Delsarte–Yudin bounds for 15 particles on the sphere S² with the soft-core repulsion 1/(1 + (r/1.2)³)

N = 15 classical particles lie on the unit sphere in ℝ³, and r is the chord between two. The energy E sums 1/(1 + (r/1.2)³) over all 105 pairs, and E₀ is its minimum. Particles may coincide.

Bounds, including those on the energy's second difference in N, are rounded outwards (lower ones down, upper ones up). Gaps and the slack on the trial come from the printed bounds.

Write 1/(1 + (r/1.2)³) as f(t), with t = x·y = 1 − r²/2. The zonal polynomials of S² are P₁ = t, P₂ = (3t² − 1)/2, P₃ = (5t³ − 3t)/2, P₄ = (35t⁴ − 30t² + 3)/8, P₅ = (63t⁵ − 70t³ + 15t)/8, … By the addition theorem, each structure factor S_k = 1 + (2/15) Σ_pairs P_k(t) is a sum of squares. For h = Σ c_k P_k,
E = 112.5 c₀ − 7.5 h(1) + Σ_pairs (f − h) + 7.5 Σ_(k≥1) c_k S_k,
so E₀ ≥ 112.5 c₀ − 7.5 h(1) if h ≤ f and c₁, c₂, … ≥ 0. Numerically f = 0.459 + 0.408 P₁ + 0.155 P₂ + 0.0232 P₃ − 0.0139 P₄ − 0.0148 P₅ − 0.00867 P₆ + … The negative P₄ term rules out h = f.

Linear programs find h, and interval arithmetic proves h ≤ f. The dual optimum (uncertified) gives a particle w partners at each contact point t, and its first negative S_k shows the least degree worth trying next.
degree | t (w) with w ≥ 0.01 | f(t) | lower bound | next S_k ≤ −0.002 (k ≤ 30) | seconds
1 | −0.071 (14) | 0.355 | 37.29 | S₂ = −5.9 | 0.05
2 | −1 (3.4), 0.231 (10.6) | 0.178, 0.475 | 42.225 | S₃ = −5.8 | 0.06
3 | −1 (2.5), 0 (10), 1 (1.5) | 0.178, 0.379, 1 | 43.023 | – | 0.06

The best of 300 descents puts the particles on 7 sites, to within r = 0.02: 1 site holding 3 and 6 sites holding 2. Pairs of sites lie at t = −1 (×1), −0.799 (×5), −0.073 (×5), 0.073 (×5), 0.313 (×5). Its S_k start 0.0050, 0.00042, 0.29, 4.9, 3.2, 0.51. Its verified energy gives 43.023 ≤ E₀ ≤ 43.223. Random positions average 48.242, so the correlation energy (the amount that the upper bound saves) is 5.019. Relative to the correlation energy, the gap is 118% at degree 1, 20% at 2 and 4.0% at 3.

A short certificate is exactly
h = 0.44909 + 0.388 P₁ + 0.1397 P₂ + 0.0232 P₃,
with h ≤ f proved on 23 subintervals. It has h(1) = 0.99999 against f(1) = 1, so E₀ ≥ 43.022. Its slack on the trial is 0.201. From unrounded values, the S_k supply 32.7% of that, including S₁ (7.3%) and S₃ (25.2%). The table shares out the rest, assigning the trial's pairs to the nearest local minimum of f − h.
t | P₁, P₂, P₃ | f | h | pairs | share of slack
−1 | −1, 1, −1 | 0.17763 | 0.17759 | 26 | 8.3%
0.001 | 0.001, −0.5, −0.001 | 0.37960 | 0.37959 | 70 | 59.0%
1 | 1, 1, 1 | 1.00000 | 0.99999 | 9 | under 0.1%

The same h gives E₀ ≥ 0.224545N² − 0.499995N for every N.
N | lower | trial's sites × occupancy | upper
13 | 31.448 | 6×2 + 1×1 | 31.570
14 | 37.010 | 7×2 | 37.203
15 | 43.022 | 1×3 + 6×2 | 43.223
16 | 49.483 | 2×3 + 5×2 | 49.676
17 | 56.393 | 5×3 + 1×2 | 56.527
With the best bounds for 15, this puts E₀(16) − 2E₀(15) + E₀(14) between 0.04 and 0.84.

Must particles come close? If all pairs have r ≥ r₀, h ≤ f is only needed there, and degree 30 gives E ≥ 43.071 for r₀ = 0.1, E ≥ 43.197 for r₀ = 0.2 and E ≥ 43.363 for r₀ = 0.3. The last exceeds the upper bound, so every ground state has a pair with r < 0.3.